Raising a lower bound with dressed operators: 8 electrons in 6 orbitals of difluorocarbene with its C–F3 bond stretched to 3.20 Å

Difluorocarbene (CF₂, SMILES F[C]F, with its heavy atoms numbered from the left), with its C–F3 bond stretched from 1.30 to 3.20 Å. It lies in the xy plane. We keep 8 electrons in 6 localized RHF/6-31G* orbitals, and freeze the other 16. Filled in the mean field: 1 = s(C), 2 = σ(C–F3), 3 = p(F3), 4 = pz(F3). Empty: 5 = pz(C), 6 = σ*(C–F3).

Let a_p and b_p remove an up and a down electron from orbital p, and E_pq = a_p†a_q + b_p†b_q. Then H = Σ h_pq E_pq + ½ Σ (pq|rs) (E_pq E_rs − δ_qr E_ps) is defined by these rounded integrals, with h_pq = h_qp and (pq|rs) = (qp|rs) = (rs|pq). Any others are set to zero. That can drop small repulsion integrals. With that and the rounding, this H is only a model of the active space. Energies are in millihartree.
h11 = −2584, h22 = −4064, h33 = −4483, h44 = −4483, h55 = −2177, h66 = −2603, h12 = −43, h16 = −127, h23 = 2, h26 = 828, h36 = −3, h45 = 42
(11|11) = 659, (11|22) = 232, (11|33) = 165, (11|44) = 165, (11|55) = 569, (11|66) = 509, (22|22) = 652, (22|33) = 677, (22|44) = 677, (22|55) = 221, (22|66) = 325, (33|33) = 884, (33|44) = 796, (33|55) = 160, (33|66) = 274, (44|44) = 884, (44|55) = 160, (44|66) = 274, (55|55) = 591, (55|66) = 479, (66|66) = 496
(12|12) = 16, (15|15) = 105, (16|16) = 89, (23|23) = 35, (24|24) = 35, (25|25) = 4, (26|26) = 145, (34|34) = 44, (36|36) = 7, (46|46) = 7, (56|56) = 24
(11|12) = −5, (11|16) = −3, (11|26) = 139, (11|45) = 6, (22|12) = 6, (22|16) = 22, (22|26) = −186, (22|45) = −8, (33|12) = 5, (33|16) = 21, (33|26) = −229, (33|45) = −12, (44|12) = 5, (44|16) = 21, (44|26) = −229, (44|45) = −13, (55|16) = 2, (55|26) = 128, (55|45) = 6, (66|12) = 2, (66|16) = 8, (66|26) = 79, (66|45) = 2
(12|16) = 38, (14|15) = 2, (15|56) = 2, (16|26) = −5, (23|36) = −16, (24|46) = −16, (25|56) = 10, (26|45) = 6

E₀ is the lowest energy of this finite-basis H for 8 electrons with total spin 0. ⟨H⟩ is linear in the moments γ_pq = ⟨E_pq⟩ and Γ(pq|rs) = ⟨E_pq E_rs⟩ − δ_qr γ_ps, the spin-free one- and two-electron reduced density matrices (RDMs). As H is real, we can take the state to be real, with γ_pq = γ_qp and Γ(pq|rs) = Γ(rs|pq) = Γ(qp|sr). Minimizing ⟨H⟩ over all values of the moments that meet a chosen set of necessary conditions is a semidefinite program, and gives a lower bound (the variational 2-RDM method, or bootstrap).

Our operators are the excitations E_pq, the triplet excitations M_pq = √6 b_p†a_q, the singlet pairs S_pq = b_q a_p + b_p a_q, the triplet pairs T_pq = √6 a_q a_p, the hole pairs S† and T†, and c_p = √2 a_p and c†. The square roots only clear fractions. Averaging a state over all directions of its spin leaves γ and Γ unchanged, so we always do so, for trial states too. Then γ and Γ determine the averages of our operators' products, through ⟨a_p†a_q⟩ = γ_pq/2, ⟨a_p†b_r†b_s a_q⟩ = [2Γ(pq|rs) + Γ(ps|rq)]/6 and ⟨a_p†a_r†a_s a_q⟩ = [Γ(pq|rs) − Γ(ps|rq)]/6, and the same with a and b exchanged.

The N-representability conditions that we impose are:
- Sum rules, two for the number of electrons and one for the total spin: Σ γ_pp = 8, Σ_r Γ(pq|rr) = 7γ_pq and Σ_r Γ(pr|rq) = −2γ_pq.
- The square O†O has ⟨O†O⟩ ≥ 0 for every real combination O of the operators in a chosen basis, so that their moment matrix ⟨A†B⟩ is positive semidefinite. It has a block for each type of operator, and the constant 1 counts as type E. Complete blocks give the P (S, T), Q (S†, T†) and G (E, M) conditions.

For a cubic operator O, the three-body terms cancel in the anticommutator {O†, O} = O†O + OO†, which we take as its square. So ⟨{O†, O}⟩ ≥ 0 is one more condition on the same moments (Erdahl). Cubic operators in the basis get blocks of their own, with entries ⟨{A†, B}⟩. The blocks Ec and Ma hold the products E_pq c_r (spin 1/2) and M_pq a_r (spin 3/2), and if complete they give the T2 condition. Sc and Ta hold S_pq c_r (spin 1/2) and T_pq a_r (spin 3/2), and give T1. Not all are independent, as S_pq c_r + S_qr c_p + S_rp c_q = 0.

This H is small enough to diagonalize, so we do that first. To make a trial state, we take the main kets of the exact lowest state, and optimize and round their amplitudes. This trial state, which we don't normalize, gives an upper bound. In its kets, pq creates the singlet pair a_p†b_q† + a_q†b_p†, and pp creates a_p†b_p†.
ψ = 500|11 22 33 44⟩ − 300|11 33 44 66⟩ + 265|11 26 33 44⟩ + 93|11 22 36 44⟩ − 73|22 33 44 55⟩ + 44|33 44 55 66⟩ − 39|26 33 44 55⟩ + 37|11 23 44 66⟩ − 34|12 33 44 66⟩ − 22|22 33 44 66⟩ + 17|11 22 33 45⟩ − 14|22 36 44 55⟩ − 12|11 26 33 45⟩ + 7|11 33 45 66⟩ − 6|13 22 44 66⟩ − 5|23 44 55 66⟩ + 4|16 22 33 44⟩ − 4|22 33 45 66⟩
Its energy is U ≈ −17671.774, and its correlation energy, counted from its first ket, is 111. The orbitals hold 1.95, 1.35, 1.96, 2.00, 0.04 and 0.69 electrons, each rounded separately. By the gap we mean U minus the lower bound, and by a gain or loss a rise or fall of the lower bound. We also use E₀ to judge our progress and decide when to stop.

We start with every linear and quadratic operator in the basis. The bound is then −17673.634.

The solver's cost grows with the size of the moment matrix, so here we add dressed operators: fixed combinations of up to 8 terms, each of which takes only one row. To find candidates, we take the matrix that each cubic block would have if it were complete, as 1 − θ times its value at the minimizer plus θ times its value in ψ. We search it for small submatrices with a negative eigenvalue, and round the lowest eigenvectors of the most promising. There are three ways to use each: imposing only its own square, adding it to the basis as one operator, so that it can mix with the others in its block, and adding each of its terms separately. Each way includes the one before. At each step we try each candidate as one operator, and keep the one that gains most. Afterwards we compare the three ways for the winner and a random sample of the others. Choices are made before rounding, and ties or very near ties are broken arbitrarily. Gains, losses and computed bounds follow from the rounded gaps, so a very small gain or loss shows as zero. Moments, matrix entries, weights and other diagnostics are each rounded from unrounded values, so they can disagree in the last digits, or show as zero when small. Numbers are computed in floating point unless they are called proved. Proved bounds are rounded outwards, and the windows between them come from the printed numbers, as do percentages. By the minimizer we mean the optimal moments, taken near their analytic centre if they aren't unique.

The dual solution is a certificate: it writes ⟨H⟩ as the bound plus nonnegative terms, such as weighted squares. A term's slack is its value in ψ, so the slacks add up to the gap and show where the bound, or ψ, falls short. In a tight certificate, an operator's square can therefore have a large weight only if the operator nearly annihilates ψ. A certificate's split into squares isn't unique, so squares that we quote in different places can come from different splits. If a square averages to −v at the minimizer, forcing it up to zero should raise the bound by about kv²/2, where k is its stiffness. A new operator often gains more than that, since it allows other squares too. One extra solve gives the stiffness of every square: 1/k = gᵀ(∇²Φ)⁻¹g, where g is the gradient of that average with respect to the independent moments, and Φ = −μ Σ log det is the interior-point solver's barrier, summed over the blocks and scalar inequalities, at the central path's point with μ = gap/200.

Step 1. The gap is 1.860. We try 12 candidates, and show 6.
The minimizer has Γ(11|66) = 1.26 (1.34 in ψ) and γ55 = 0.11 (0.04 in ψ). For A = S16c5 and B = S12c5,
⟨{A†, A}⟩ = 4 − 2γ11 − 2γ55 − 2γ66 + Γ(11|55) + 2Γ(11|66) + 2Γ(16|61) + Γ(55|66) = −0.040
⟨{A†, B}⟩ = −2γ26 + 2Γ(11|26) + 2Γ(12|61) + Γ(26|55) = −0.06, ⟨{B†, B}⟩ = 4 − 2γ11 − 2γ22 − 2γ55 + 2Γ(11|22) + Γ(11|55) + 2Γ(12|21) + Γ(22|55) = 0.13
So O = A + 0.3B has ⟨{O†, O}⟩ = −0.064, against 0.0011 in ψ.
θ | O | ⟨{O†, O}⟩ | in ψ | k | kv²/2 | gain from its square | as one operator | as separate terms
0 | E16c1 + 0.5 E11c6 + 0.4 E12c1 + 0.2 E11c2 + 0.1 E61c6 | −0.051 | 0.0031 | 1400 | 1.8 | 0.879 | 0.879 | 0.915
0.7 | E16c1 + 0.5 E11c6 + 0.3 E12c1 + 0.16 E11c2 + 0.1 E61c6 − 0.02 E62c1 | −0.047 | 0.0023 | 1700 | 1.9 | 0.884 | 0.884 | 0.945
0 | M11a2 + 0.9 M62a6 − 0.5 M11a6 + 0.3 M63a6 + 0.2 M22a6 − 0.1 M61a6 | −0.21 | 0.004 | 19 | 0.42 | 0.587 | 0.587 | 1.261
0.7 | M11a2 + 0.8 M62a6 + 0.3 M63a6 | −0.11 | 0.002 | 39 | 0.24 | 0.198 | 0.198 | 0.969
0 | S16c5 + 0.3 S12c5 | −0.064 | 0.0011 | 150 | 0.31 | 0.831 | 0.831 | 0.852
0.7 | S16c5 − 0.6 S15c6 + 0.5 S12c5 − 0.4 S15c2 − 0.2 S56c2 | −0.17 | 0.001 | 170 | 2.5 | 1.344 | 1.344 | 1.375
We keep S16c5 − 0.6 S15c6 + 0.5 S12c5 − 0.4 S15c2 − 0.2 S56c2. To see why S12c5 and S56c2 go together, note that (S12c5)†|12 33 44 66⟩ = −2 (S56c2)†|11 26 33 44⟩. These kets have amplitudes −34 and 265 in ψ, so they cancel in the adjoint of S12c5 − 0.26 S56c2. Its square averages to 0.0040 in ψ, against 0.021 for S12c5 alone.

Step 2. The gap is 0.516. We try 10 candidates, and show 6.
Slack in each block or other part of the certificate, leaving out any that rounds to zero: E 0.23, M 0.03, S 0.01, S† 0.22, T† 0.01, Sc 0.02.
Terms with most slack, taking at most one from each block: the square of E55 + 0.97 E11 + 0.67 E66 − 2.76 + … with weight 106 has 0.20; the square of S11† + 0.15 S55† + 0.14 S26† + 0.12 S44† + … with weight 152 has 0.17.
The minimizer has Γ(11|66) = 1.314 (1.344 in ψ) and γ55 = 0.063 (0.044 in ψ). For A = S16c5, B = S15c6 and C = S11c5,
⟨{A†, A}⟩ = 4 − 2γ11 − 2γ55 − 2γ66 + Γ(11|55) + 2Γ(11|66) + 2Γ(16|61) + Γ(55|66) = 0.004
⟨{A†, B}⟩ = −2 + γ11 + γ55 + γ66 − Γ(11|55) − Γ(11|66) − Γ(15|51) − Γ(16|61) + Γ(56|65) = 0.003, ⟨{B†, B}⟩ = 4 − 2γ11 − 2γ55 − 2γ66 + 2Γ(11|55) + Γ(11|66) + 2Γ(15|51) + Γ(55|66) = 0.002
⟨{A†, C}⟩ = −4γ16 + 4Γ(11|16) + 2Γ(16|55) = 0.029, ⟨{B†, C}⟩ = 2γ16 − 2Γ(11|16) + 2Γ(15|56) = −0.011, ⟨{C†, C}⟩ = 8 − 8γ11 − 4γ55 + 4Γ(11|11) + 4Γ(11|55) = 0.08
So O = A − 0.6B − 0.4C has ⟨{O†, O}⟩ = −0.015, against 0.0047 in ψ.
θ | O | ⟨{O†, O}⟩ | in ψ | k | kv²/2 | gain from its square | as one operator | as separate terms
0.7 | M11a2 − 0.6 M12a6 + 0.6 M62a6 + 0.2 M63a6 − 0.1 M13a6 | −0.027 | 0.0016 | 74 | 0.027 | 0.033 | 0.033 | 0.044
0.7 | M11a2 − 0.3 M12a6 + 0.2 M11a3 | −0.011 | 0.0004 | 570 | 0.034 | 0.039 | 0.039 | 0.049
0 | S16c5 − 0.7 S15c6 − 0.5 S11c5 − 0.4 S15c2 + 0.3 S12c5 − 0.2 S25c6 | −0.032 | 0.0038 | 49 | 0.025 | 0.022 | 0.034 | 0.059
0 | S16c5 − 0.6 S15c6 − 0.4 S11c5 | −0.015 | 0.0047 | 130 | 0.015 | 0.014 | 0.039 | 0.046
0.7 | S16c5 − 0.8 S15c6 − 0.4 S11c5 + 0.4 S12c5 − 0.4 S15c2 − 0.2 S25c6 | −0.033 | 0.0026 | 55 | 0.030 | 0.026 | 0.035 | 0.059
0.7 | S16c5 − 0.6 S15c6 − 0.3 S11c5 + 0.04 S16c4 | −0.018 | 0.0019 | 210 | 0.034 | 0.032 | 0.044 | 0.054
We keep S16c5 − 0.6 S15c6 − 0.3 S11c5 + 0.04 S16c4. Since S11c5 takes an electron from the nearly empty pz(C), and its adjoint puts an electron into the nearly full s(C), both nearly annihilate ψ, and its square averages to only 0.017 there.

Step 3. The gap is 0.472. We try 13 candidates, and show 4.
The minimizer has Γ(16|66) = 0.0398 (0.0368 in ψ; coefficient 16 in ⟨H⟩). For A = M11a6 and B = M61a6,
⟨{A†, A}⟩ = 3γ11 − 3Γ(11|11) − Γ(11|66) − 2Γ(16|61) = 0.0147
⟨{A†, B}⟩ = 3γ16 − 3Γ(11|16) − 3Γ(16|66) = −0.1218, ⟨{B†, B}⟩ = 3γ66 − Γ(11|66) − 2Γ(16|61) − 3Γ(66|66) = 0.92
So O = A + 0.13B has ⟨{O†, O}⟩ = −0.0014, against 0.00083 in ψ.
θ | O | ⟨{O†, O}⟩ | in ψ | k | kv²/2 | gain from its square | as one operator | as separate terms
0 | M11a6 + 0.9 M11a2 + 0.7 M61a6 − 0.3 M61a2 − 0.1 M61a3 | −0.022 | 0.0089 | 25 | 0.006 | 0.009 | 0.009 | 0.023
0.7 | M12a6 − 0.9 M11a6 − 0.8 M11a2 − 0.46 M61a6 + 0.22 M61a2 + 0.2 M13a6 + 0.1 M61a3 | −0.035 | 0.0032 | 23 | 0.014 | 0.020 | 0.020 | 0.029
0 | M11a6 + 0.13 M61a6 | −0.0014 | 0.00083 | 2500 | 0.002 | 0.005 | 0.005 | 0.005
0.7 | S22c6 − 0.6 S66c2 + 0.2 S16c2 + 0.16 S23c6 − 0.1 S22c3 − 0.06 S11c6 − 0.02 S13c2 + 0.01 S33c2 | −0.020 | 0.0029 | 22 | 0.004 | 0.009 | 0.009 | 0.010
We keep M12a6 − 0.9 M11a6 − 0.8 M11a2 − 0.46 M61a6 + 0.22 M61a2 + 0.2 M13a6 + 0.1 M61a3. Note that M61a6|11 26 33 44⟩ = M61a2|11 22 33 44⟩. These kets have amplitudes 265 and 500 in ψ, so they cancel in M61a6 − 0.53 M61a2. Its square averages to 0.14 in ψ, against 0.94 for M61a6 alone.

Step 4. The gap is 0.452. We try 11 candidates, and show 4.
The minimizer has Γ(22|55) = 0.088 (0.060 in ψ) and Γ(11|26) = 0.372 (0.381 in ψ; coefficient 278 in ⟨H⟩). For A = M21a5, B = M61a5, C = M22a5 and D = M15a6,
⟨{A†, A}⟩ = 3γ22 − 2Γ(11|22) + Γ(11|55) − Γ(12|21) − Γ(15|51) − 2Γ(22|55) − Γ(25|52) = 0.0065
⟨{A†, B}⟩ = 3γ26 − 2Γ(11|26) − Γ(12|61) − Γ(25|56) − 2Γ(26|55) = 0.0080, ⟨{B†, B}⟩ = 3γ66 + Γ(11|55) − 2Γ(11|66) − Γ(15|51) − Γ(16|61) − 2Γ(55|66) − Γ(56|65) = 0.0286
⟨{A†, C}⟩ = −3Γ(12|22) + Γ(12|55) − Γ(15|52) = 0.008, ⟨{B†, C}⟩ = −2Γ(12|26) − Γ(16|22) = 0.113, ⟨{C†, C}⟩ = 3γ22 − 3Γ(22|22) − Γ(22|55) − 2Γ(25|52) = 0.86
⟨{A†, D}⟩ = 3Γ(12|16) = 0.086, ⟨{B†, D}⟩ = 3Γ(16|16) = −0.172, ⟨{C†, D}⟩ = 2Γ(12|26) + Γ(16|22) = −0.11, ⟨{D†, D}⟩ = 3γ11 − 2Γ(11|55) − 2Γ(11|66) − Γ(15|51) − Γ(16|61) + Γ(55|66) − Γ(56|65) = 3.84
So O = A − 0.9B + 0.1C − 0.06D has ⟨{O†, O}⟩ = −0.0086, against 0.0030 in ψ.
θ | O | ⟨{O†, O}⟩ | in ψ | k | kv²/2 | gain from its square | as one operator | as separate terms
0.7 | M61a5 + 0.6 M11a5 − 0.13 M22a5 + 0.09 M12a5 + 0.06 M21a4 + 0.02 M51a2 | −0.012 | 0.0022 | 30 | 0.002 | 0.004 | 0.004 | 0.006
0 | M21a5 − 0.9 M61a5 + 0.1 M22a5 − 0.06 M15a6 | −0.0086 | 0.0030 | 110 | 0.004 | 0.007 | 0.007 | 0.018
0 | S66c2 − 0.4 S22c6 + 0.1 S26c1 + 0.06 S11c6 + 0.03 S11c2 | −0.0083 | 0.0058 | 13 | <0.001 | 0.001 | 0.001 | 0.001
0.7 | S15c6 − 0.5 S16c5 − 0.2 S11c5 − 0.2 S12c5 + 0.03 S14c6 + 0.01 S14c2 | −0.0051 | 0.00055 | 310 | 0.004 | 0.005 | 0.013 | 0.025
We keep S15c6 − 0.5 S16c5 − 0.2 S11c5 − 0.2 S12c5 + 0.03 S14c6 + 0.01 S14c2. Since S12c5 takes an electron from the nearly empty pz(C), and its adjoint puts an electron into the nearly full s(C), both nearly annihilate ψ, and its square averages to only 0.021 there.

Step 5. The gap is 0.439. We try 11 candidates, and show 4.
The minimizer has Γ(22|55) = 0.088 (0.060 in ψ). For A = M21a5, B = M61a5 and C = M15a6,
⟨{A†, A}⟩ = 3γ22 − 2Γ(11|22) + Γ(11|55) − Γ(12|21) − Γ(15|51) − 2Γ(22|55) − Γ(25|52) = 0.0068
⟨{A†, B}⟩ = 3γ26 − 2Γ(11|26) − Γ(12|61) − Γ(25|56) − 2Γ(26|55) = 0.0083, ⟨{B†, B}⟩ = 3γ66 + Γ(11|55) − 2Γ(11|66) − Γ(15|51) − Γ(16|61) − 2Γ(55|66) − Γ(56|65) = 0.0293
⟨{A†, C}⟩ = 3Γ(12|16) = 0.086, ⟨{B†, C}⟩ = 3Γ(16|16) = −0.172, ⟨{C†, C}⟩ = 3γ11 − 2Γ(11|55) − 2Γ(11|66) − Γ(15|51) − Γ(16|61) + Γ(55|66) − Γ(56|65) = 3.84
So O = A − 0.5B − 0.05C has ⟨{O†, O}⟩ = −0.0018, against 0.0065 in ψ.
θ | O | ⟨{O†, O}⟩ | in ψ | k | kv²/2 | gain from its square | as one operator | as separate terms
0 | M21a5 − 0.5 M61a5 − 0.05 M15a6 | −0.0018 | 0.0065 | 750 | 0.001 | 0.002 | 0.002 | 0.002
0 | M61a5 + 0.6 M11a5 + 0.5 M21a5 + 0.1 M12a5 + 0.1 M21a4 − 0.1 M22a5 + 0.03 M51a2 − 0.02 M61a4 | −0.011 | 0.0074 | 16 | 0.001 | 0.002 | 0.002 | 0.008
0.7 | M21a5 − 0.6 M61a5 + 0.3 M31a5 − 0.05 M15a6 + 0.04 M25a6 + 0.03 M12a5 | −0.0087 | 0.0010 | 570 | 0.022 | 0.033 | 0.033 | 0.038
0.7 | M21a5 − 0.6 M61a5 + 0.07 M22a5 − 0.04 M15a6 + 0.03 M12a5 | −0.0071 | 0.0012 | 660 | 0.017 | 0.022 | 0.022 | 0.026
We keep M21a5 − 0.6 M61a5 + 0.3 M31a5 − 0.05 M15a6 + 0.04 M25a6 + 0.03 M12a5. Note that (M61a5)†|12 33 44 66⟩ = −(M25a6)†|11 22 33 44⟩. These kets have amplitudes −34 and 500 in ψ, so they cancel in the adjoint of M61a5 − 0.068 M25a6. Its square averages to 0.012 in ψ, against 0.025 for M61a5 alone.

Step 6. The gap is 0.406. We try 11 candidates, and show 5.
The minimizer has Γ(55|66) = 0.012 (0.030 in ψ) and γ55 = 0.052 (0.044 in ψ). For A = S56c1, B = S15c2 and C = S12c5,
⟨{A†, A}⟩ = 4 − 2γ11 − 2γ55 − 2γ66 + Γ(11|55) + Γ(11|66) + 2Γ(55|66) + 2Γ(56|65) = −0.004
⟨{A†, B}⟩ = γ26 + Γ(12|61) − Γ(25|56) − Γ(26|55) = 0.006, ⟨{B†, B}⟩ = 4 − 2γ11 − 2γ22 − 2γ55 + Γ(11|22) + 2Γ(11|55) + 2Γ(15|51) + Γ(22|55) = 0.016
⟨{A†, C}⟩ = γ26 − Γ(11|26) − Γ(12|61) − Γ(25|56) − Γ(26|55) = 0.007, ⟨{B†, C}⟩ = −2 + γ11 + γ22 + γ55 − Γ(11|22) − Γ(11|55) − Γ(12|21) − Γ(15|51) + Γ(25|52) = −0.012, ⟨{C†, C}⟩ = 4 − 2γ11 − 2γ22 − 2γ55 + 2Γ(11|22) + Γ(11|55) + 2Γ(12|21) + Γ(22|55) = 0.03
So O = A − 0.4B − 0.3C has ⟨{O†, O}⟩ = −0.011, against 0.0004 in ψ.
θ | O | ⟨{O†, O}⟩ | in ψ | k | kv²/2 | gain from its square | as one operator | as separate terms
0 | M62a6 − 0.8 M52a5 − 0.4 M55a6 + 0.4 M63a6 + 0.3 M22a6 − 0.1 M54a6 | −0.021 | 0.0074 | 8.7 | 0.002 | 0.004 | 0.007 | 0.010
0.7 | M62a6 − 0.6 M52a5 + 0.4 M22a6 − 0.4 M42a4 + 0.2 M63a6 − 0.1 M62a3 + 0.04 M21a2 | −0.018 | 0.0007 | 17 | 0.003 | 0.005 | 0.009 | 0.012
0 | S56c1 + 0.4 S25c1 | −0.012 | 0.0006 | 61 | 0.004 | 0.008 | 0.015 | 0.015
0 | S56c1 − 0.4 S15c2 − 0.3 S12c5 | −0.011 | 0.0004 | 66 | 0.004 | 0.008 | 0.018 | 0.029
0 | S56c1 + 0.5 S25c1 − 0.4 S15c6 | −0.016 | 0.0013 | 30 | 0.004 | 0.008 | 0.012 | 0.033
We keep S56c1 − 0.4 S15c2 − 0.3 S12c5.

Step 7. The gap is 0.388. We try 11 candidates, and show 6.
The minimizer has Γ(11|16) = 0.0482 (0.0449 in ψ; coefficient −6 in ⟨H⟩). For A = M11a2 and B = M12a6,
⟨{A†, A}⟩ = 3γ11 − 3Γ(11|11) − Γ(11|22) − 2Γ(12|21) = 0.0004
⟨{A†, B}⟩ = 3Γ(11|16) + Γ(12|26) − Γ(16|22) = 0.0076, ⟨{B†, B}⟩ = 3γ11 − 2Γ(11|22) − 2Γ(11|66) − Γ(12|21) − Γ(16|61) + Γ(22|66) − Γ(26|62) = 0.023
So O = A − 0.3B has ⟨{O†, O}⟩ = −0.0021, against 0.00080 in ψ.
θ | O | ⟨{O†, O}⟩ | in ψ | k | kv²/2 | gain from its square | as one operator | as separate terms
0 | M11a2 − 0.5 M12a6 + 0.2 M11a3 + 0.1 M12a3 + 0.06 M21a6 − 0.05 M61a2 | −0.0039 | 0.00071 | 380 | 0.003 | 0.006 | 0.006 | 0.012
0 | M11a2 − 0.3 M12a6 | −0.0021 | 0.00080 | 1100 | 0.002 | 0.005 | 0.006 | 0.008
0.7 | M11a2 − 0.5 M12a6 + 0.5 M62a6 − 0.2 M13a6 + 0.15 M61a6 − 0.09 M61a2 − 0.09 M62a3 − 0.04 M61a3 | −0.0069 | 0.00094 | 140 | 0.003 | 0.007 | 0.007 | 0.011
0 | M21a5 − 0.8 M11a5 − 0.5 M61a5 − 0.1 M41a2 + 0.04 M22a5 | −0.0016 | 0.0030 | 320 | <0.001 | 0.001 | 0.014 | 0.018
0 | S55c4 − 0.7 S16c5 + 0.14 S11c4 + 0.1 S11c5 − 0.04 S12c4 − 0.03 S16c4 | −0.0038 | 0.0045 | 110 | 0.001 | 0.001 | 0.004 | 0.030
0 | S55c4 + 0.2 S26c5 + 0.15 S11c4 + 0.1 S66c5 | −0.0015 | 0.00093 | 180 | <0.001 | 0.001 | 0.002 | 0.011
We keep M21a5 − 0.8 M11a5 − 0.5 M61a5 − 0.1 M41a2 + 0.04 M22a5. Note that (M61a5)†|12 33 44 66⟩ = −(M22a5)†|11 26 33 44⟩. These kets have amplitudes −34 and 265 in ψ, so they cancel in the adjoint of M61a5 − 0.13 M22a5. Its square averages to 0.012 in ψ, against 0.025 for M61a5 alone.

Step 8. The gap is 0.374. We try 11 candidates, and show 6.
Slack by part: E 0.119, M 0.038, S 0.017, S† 0.154, T† 0.017, Ma 0.013, Sc 0.016.
The minimizer has γ55 = 0.055 (0.044 in ψ) and Γ(15|51) = −0.012 (−0.002 in ψ; coefficient 105 in ⟨H⟩). For A = S15c6, B = S15c2 and C = S26c5,
⟨{A†, A}⟩ = 4 − 2γ11 − 2γ55 − 2γ66 + 2Γ(11|55) + Γ(11|66) + 2Γ(15|51) + Γ(55|66) = 0.00409
⟨{A†, B}⟩ = −2γ26 + Γ(11|26) + Γ(26|55) = −0.00915, ⟨{B†, B}⟩ = 4 − 2γ11 − 2γ22 − 2γ55 + Γ(11|22) + 2Γ(11|55) + 2Γ(15|51) + Γ(22|55) = 0.0207
⟨{A†, C}⟩ = γ12 − Γ(12|55) − Γ(12|66) − Γ(15|52) − Γ(16|62) = −0.011, ⟨{B†, C}⟩ = γ16 − Γ(12|26) − Γ(15|56) − Γ(16|22) − Γ(16|55) = 0.071, ⟨{C†, C}⟩ = 4 − 2γ22 − 2γ55 − 2γ66 + Γ(22|55) + 2Γ(22|66) + 2Γ(26|62) + Γ(55|66) = 1.10
So O = A + 0.5B − 0.02C has ⟨{O†, O}⟩ = −0.00043, against 0.00014 in ψ.
θ | O | ⟨{O†, O}⟩ | in ψ | k | kv²/2 | gain from its square | as one operator | as separate terms
0 | M11a2 − 0.3 M12a6 | −0.0014 | 0.00080 | 1000 | 0.001 | 0.002 | 0.003 | 0.005
0 | M11a5 + 0.8 M21a5 + 0.5 M41a2 + 0.1 M12a5 − 0.08 M15a6 + 0.05 M51a2 + 0.05 M51a6 + 0.04 M21a4 | −0.0053 | 0.014 | 98 | 0.001 | 0.002 | 0.004 | 0.018
0.7 | M11a2 + 0.2 M11a3 − 0.2 M12a6 | −0.0018 | 0.00015 | 2200 | 0.004 | 0.007 | 0.007 | 0.007
0 | S55c4 − 0.9 S16c5 + 0.3 S15c6 + 0.14 S11c4 + 0.1 S15c2 − 0.04 S12c4 − 0.03 S16c4 | −0.0054 | 0.0037 | 75 | 0.001 | 0.000 | 0.002 | 0.032
0.7 | S16c5 − 0.9 S55c4 − 0.13 S11c4 − 0.1 S11c5 + 0.1 S12c5 + 0.025 S16c4 + 0.015 S12c4 | −0.0043 | 0.00064 | 100 | 0.001 | 0.000 | 0.002 | 0.032
0 | S15c6 + 0.5 S15c2 − 0.02 S26c5 | −0.00043 | 0.00014 | 17000 | 0.002 | 0.003 | 0.008 | 0.019
We keep S15c6 + 0.5 S15c2 − 0.02 S26c5.

Step 9. The gap is 0.366. We try 11 candidates, and show 5.
Terms with most slack: the square of S11† + 0.31 S26† − 0.21 S22† + 0.15 S55† + … with weight 131 has 0.11; the square of E55 + 0.97 E11 + 0.87 E66 − 3.45 + … with weight 112 has 0.09; the square of M26 − 0.55 M66 + 0.33 M22 − 0.23 M16 + … with weight 15 has 0.036.
The minimizer has Γ(11|16) = 0.0473 (0.0449 in ψ; coefficient −6 in ⟨H⟩). For A = M11a2 and B = M12a6,
⟨{A†, A}⟩ = 3γ11 − 3Γ(11|11) − Γ(11|22) − 2Γ(12|21) = 0.0006
⟨{A†, B}⟩ = 3Γ(11|16) + Γ(12|26) − Γ(16|22) = 0.0073, ⟨{B†, B}⟩ = 3γ11 − 2Γ(11|22) − 2Γ(11|66) − Γ(12|21) − Γ(16|61) + Γ(22|66) − Γ(26|62) = 0.026
So O = A − 0.3B has ⟨{O†, O}⟩ = −0.0014, against 0.00080 in ψ.
θ | O | ⟨{O†, O}⟩ | in ψ | k | kv²/2 | gain from its square | as one operator | as separate terms
0 | M11a6 + 0.13 M61a6 | −0.00019 | 0.00083 | 4700 | <0.001 | 0.000 | 0.001 | 0.001
0 | M11a2 − 0.3 M12a6 | −0.0014 | 0.00080 | 980 | 0.001 | 0.002 | 0.003 | 0.006
0.7 | M11a2 + 0.8 M11a6 + 0.36 M61a6 − 0.3 M12a6 − 0.13 M21a6 − 0.1 M31a6 − 0.06 M61a2 − 0.05 M61a3 | −0.0068 | 0.00079 | 230 | 0.005 | 0.007 | 0.007 | 0.013
0.7 | M11a2 + 0.2 M11a3 − 0.2 M12a6 − 0.05 M13a6 | −0.0021 | 0.00006 | 2000 | 0.004 | 0.008 | 0.008 | 0.009
0.7 | S16c5 − S55c4 − 0.15 S11c4 + 0.14 S12c5 + 0.02 S16c4 + 0.015 S12c4 | −0.0032 | 0.00051 | 94 | <0.001 | 0.000 | 0.000 | 0.018
We keep M11a2 + 0.2 M11a3 − 0.2 M12a6 − 0.05 M13a6.

Step 10. The gap is 0.358. We try 12 candidates, and show 5.
The minimizer has Γ(11|16) = 0.0471 (0.0449 in ψ; coefficient −6 in ⟨H⟩) and Γ(11|26) = 0.362 (0.381 in ψ; coefficient 278 in ⟨H⟩). For A = M11a6, B = M61a6, C = M21a6 and D = M21a2,
⟨{A†, A}⟩ = 3γ11 − 3Γ(11|11) − Γ(11|66) − 2Γ(16|61) = 0.01441
⟨{A†, B}⟩ = 3γ16 − 3Γ(11|16) − 3Γ(16|66) = −0.1161, ⟨{B†, B}⟩ = 3γ66 − Γ(11|66) − 2Γ(16|61) − 3Γ(66|66) = 0.930
⟨{A†, C}⟩ = 3γ12 − 3Γ(11|12) − 2Γ(12|66) − Γ(16|62) = −0.1201, ⟨{B†, C}⟩ = 3γ26 − 2Γ(11|26) − Γ(12|61) − 3Γ(26|66) = 0.999, ⟨{C†, C}⟩ = 3γ22 − 2Γ(11|22) + Γ(11|66) − Γ(12|21) − Γ(16|61) − 2Γ(22|66) − Γ(26|62) = 1.175
⟨{A†, D}⟩ = −2Γ(12|26) − Γ(16|22) = 0.1062, ⟨{B†, D}⟩ = −Γ(22|66) − 2Γ(26|62) = −0.824, ⟨{C†, D}⟩ = Γ(11|26) − Γ(12|61) − 3Γ(22|26) = −0.963, ⟨{D†, D}⟩ = 3γ22 − Γ(11|22) − 2Γ(12|21) − 3Γ(22|22) = 0.853
So O = A + 0.16B − 0.12C − 0.1D has ⟨{O†, O}⟩ = −0.0010, against 0.00066 in ψ.
θ | O | ⟨{O†, O}⟩ | in ψ | k | kv²/2 | gain from its square | as one operator | as separate terms
0 | M11a4 + 0.8 M21a5 + 0.2 M31a5 − 0.2 M61a5 + 0.1 M21a4 + 0.04 M12a5 − 0.04 M15a6 + 0.04 M61a4 | −0.0043 | 0.0017 | 480 | 0.004 | 0.006 | 0.009 | 0.016
0 | M11a4 + 0.5 M21a5 + 0.1 M21a4 + 0.04 M61a4 + 0.03 M12a5 − 0.03 M15a6 | −0.0021 | 0.0020 | 630 | 0.001 | 0.002 | 0.008 | 0.011
0 | M11a6 + 0.16 M61a6 − 0.12 M21a6 − 0.1 M21a2 | −0.0010 | 0.00066 | 3500 | 0.002 | 0.003 | 0.003 | 0.005
0 | S55c4 − 0.4 S16c5 + 0.15 S11c4 − 0.03 S12c4 | −0.0018 | 0.0022 | 200 | <0.001 | 0.001 | 0.001 | 0.013
0 | S16c5 + 0.5 S12c5 − 0.1 S11c5 + 0.05 S26c5 − 0.05 S55c4 | −0.00040 | 0.00078 | 6300 | 0.001 | 0.001 | 0.005 | 0.013
We keep M11a4 + 0.8 M21a5 + 0.2 M31a5 − 0.2 M61a5 + 0.1 M21a4 + 0.04 M12a5 − 0.04 M15a6 + 0.04 M61a4.

With 10 dressed operators, the bound is −17672.123 and the gap is 0.349. We stop here, because our limited search finds no candidate that gains much, though a wider one might. The operators' squares alone would leave a gap of 0.411, and their separate terms (31 operators) would leave 0.331.
For comparison, a greedy search with up to 10 plain operators, which also adds many operators at once and prunes them, picks these, with the gap after each: M11a2 → 1.103; M11a6 → 0.791; M12a6 → 0.655; M11a3 → 0.571; M42a4 → 0.528; M54a6 → 0.509; M61a6 → 0.492; M44a6 → 0.481; M43a5 → 0.474; M51a5 → 0.467.

Completing every cubic block would leave a gap of 0.034.

The sum-of-squares certificate for the conditions that we chose, rounded to rational numbers and verified in exact arithmetic, proves E₀ ≥ −17672.123. These are some of its main squares:
weight | operator | slack
320 | S23† − 0.4 S36† + 0.03 S13† + … | 0.001
159 | S11† + 0.15 S55† + 0.13 S66† + 0.13 S26† + … | 0.098
125 | S22† − 0.8 S26† + 0.17 S66† + 0.07 S12† + … | 0.012
118 | E55 + 0.96 E11 + 0.87 E66 − 3.4 + … | 0.088
19 | S55 + 0.16 S66 + 0.15 S11 + 0.1 S26 + … | 0.018
15 | M26 − 0.51 M66 + 0.35 M22 − 0.2 M16 + … | 0.025
Note that S11†|22 33 44 55⟩ = S55†|11 22 33 44⟩. These kets have amplitudes −73 and 500 in ψ, so they cancel in S11† + 0.15 S55†. Its square averages to 0.0046 in ψ, against 0.087 for S11† alone.

With the trial state, we have proved −17672.123 ≤ E₀ ≤ −17671.773, a window of 0.350, or 0.32% of ψ's correlation energy. Our earlier diagonalization gave E₀ ≈ −17671.806, so the lower bound is off by 0.317 and the upper by 0.033.